The C1–C5 spin correlation in 2-borylphenol from density matrices under an energy cap

2-Borylphenol, C₆H₇BO, is the planar ring C(OH)–C(BH₂)–CH–CH–CH–CH, numbered 1 to 6 in that order, with O7 on C1 and B8 on C2. The ring atoms lie on a circle in the yz plane, with z pointing from its centre to C1 and numbers increasing from +z towards +y, and outside bonds are radial (120° angles within substituents, O–H turned towards the next ring atom). It has C1–C2 = 1.44, C2–C3 = 1.42, C3–C4 = 1.39, C4–C5 = 1.40, C5–C6 = 1.39, C6–C1 = 1.40, C1–O7 = 1.33, C2–B8 = 1.53, O–H = 0.97, B–H = 1.19 and C–H = 1.09 Å. Ĥ is the Coulomb Hamiltonian of 8 π electrons (48 more are frozen) in 8 orbitals: π₁² π₂² π₃² π₄² of Hartree–Fock (RHF) in cc-pVDZ, and the 4 virtual π combinations closest to the STO-3G space. Its rounded integrals define a finite-basis problem, not the continuum one. Energies are in mEh, with totals counted from E(RHF) = −330.844 Eh. The Fock levels are π₁ −596 (66% on O7), π₂ −481 (22% on C4), π₃ −350 (29% on C2), π₄ −313 (32% on C4), π₅ 148 (46% on B8), π₆ 247 (28% on C1), π₇ 308 (39% on B8) and π₈ 474 (21% on C2). Percentages are uncertified weights of orbitals on atoms and, below, of vectors in excitations i → a of the RHF determinant (only the largest are listed).

ψ is the lowest of 1764 ¹A′ states (in Cs), and A is the C1–C5 spin correlation, the scalar product of the π spins on the two atoms. Operators are projected on these states. Atomic orbitals are the valence STO-3G functions, projected on the active orbitals and Löwdin-orthogonalized. Enclose ⟨A⟩ in ψ by semidefinite programs over the 1108 elements of the one- and two-electron density matrices, given the electron number N, the spin S and an upper bound U on the energy. Bounds are rounded outwards. Widths are taken from the printed bounds; other table entries, intermediate steps and diagnostics use unrounded values.

On the ¹A′ states, verified factorizations give A₋ = −0.75 ≤ A ≤ A₊ = 0.25. Every state has ⟨O†O⟩ ≥ 0 for O ~ aa (D), a†a† (Q) and a†a (G), and ⟨O†O + OO†⟩ ≥ 0 for aaa (T1). For O ~ a†a that keep its spin and spatial symmetry, the eigenstate ψ also obeys 28 Brillouin equations ⟨[Ĥ, O]⟩ = 0 (B) and, being the lowest, stability, ⟨[O†, [Ĥ, O]]⟩ ≥ 0 (St). So ⟨A⟩ lies between the extremes of A over all density matrices that pass these tests and have ⟨Ĥ⟩ ≤ U; no gap is needed. With U = −62.76, from full CI, verified dual solutions give these intervals, whose widths are in units of 0.0386, the distance from RHF's −0.0022 to the uncertified true 0.0364:
conditions | largest block | seconds | energy ≥ | ⟨A⟩ | width
D and occupations ≤ 2 | 36 | 2.5 | −2182 | [−3.76, 2.26] | 160
DQ | 36 | 3.5 | −457 | [−1.88, 1.13] | 78
DQG | 64 | 11 | −75 | [−0.06, 0.09] | 3.9
DQG + B | 64 | 10 | −75 | [−0.05, 0.09] | 3.6
DQG + T1 | 168 | 38 | −65.7 | [0.000, 0.065] | 1.7
DQG + T1 + B | 168 | 38 | −65.7 | [0.002, 0.064] | 1.6

B removes 6.7% of the DQG width. It cannot raise the energy bound, since the relaxed set is closed under orbital rotations. T1 takes the distance from that bound to U from 12.24 to 2.94, for which a square-root law predicts a width of 0.15×√(2.94/12.24) ≈ 0.074; it is 0.065. Keeping occupations between 0 and 2, DQG + B gives [−0.12, 0.11] without D, [−0.09, 0.11] without Q and [−1.88, 1.13] without G.

On states of this N and S, with the squares O†O sorted by O's spin, the DQG certificates read, with rounded multipliers, A + 0.06 ⪰ 0.00409(U − Ĥ) + squares, whose mean in ψ includes 35% from singlet G, 34% from triplet G and 13% from singlet D; and 0.09 − A ⪰ 0.00227(U − Ĥ) + squares, whose mean in ψ includes 49% from singlet G, 23% from triplet G and 13% from singlet D. DQG's extreme one-electron density matrices (uncertified) differ most in:
element | at the minimum | in ψ | at the maximum
π₄–π₅ | −0.020 | 0.011 | 0.042
π₄ | 1.925 | 1.933 | 1.883
π₂–π₆ | −0.022 | 0.003 | 0.017
π₄–π₆ | 0.006 | 0.031 | 0.044
The minimum has |⟨[Ĥ, O]⟩| = 18 for the rotation of π₂ into π₆, and a violated doublet T1 condition, led by a(π₄) a(π₄) a(π₆). The maximum has |⟨[Ĥ, O]⟩| = 16 for the rotation of π₄ into π₅, and a violated doublet T1 condition, led by a(π₄) a(π₄) a(π₆).

Looser caps give these intervals, beside the extremes over genuine states under the same cap:
cap U | all ¹A′ states (uncertified) | DQG | DQG + B | DQG + B + St
none | – | [A₋, A₊] | [A₋, A₊] | [A₋, A₊]
0 (RHF) | [−0.15, 0.14] | [−0.23, 0.16] | [−0.22, 0.16] | [−0.22, 0.16]
−59.0 (CISD) | [0.0002, 0.068] | [−0.07, 0.10] | [−0.07, 0.10] | [−0.07, 0.10]
−62.76 (full CI) | [0.0354, 0.0374] | [−0.06, 0.09] | [−0.05, 0.09] | [−0.05, 0.09]

The RHF value, −0.0022, is first excluded by DQG + T1, and DQG + T1 + B proves that correlation in this space raises ⟨A⟩ by 0.004 to 0.067. ⟨A⟩ is positive, as DQG + T1 + B is the first to prove; RHF has it wrong.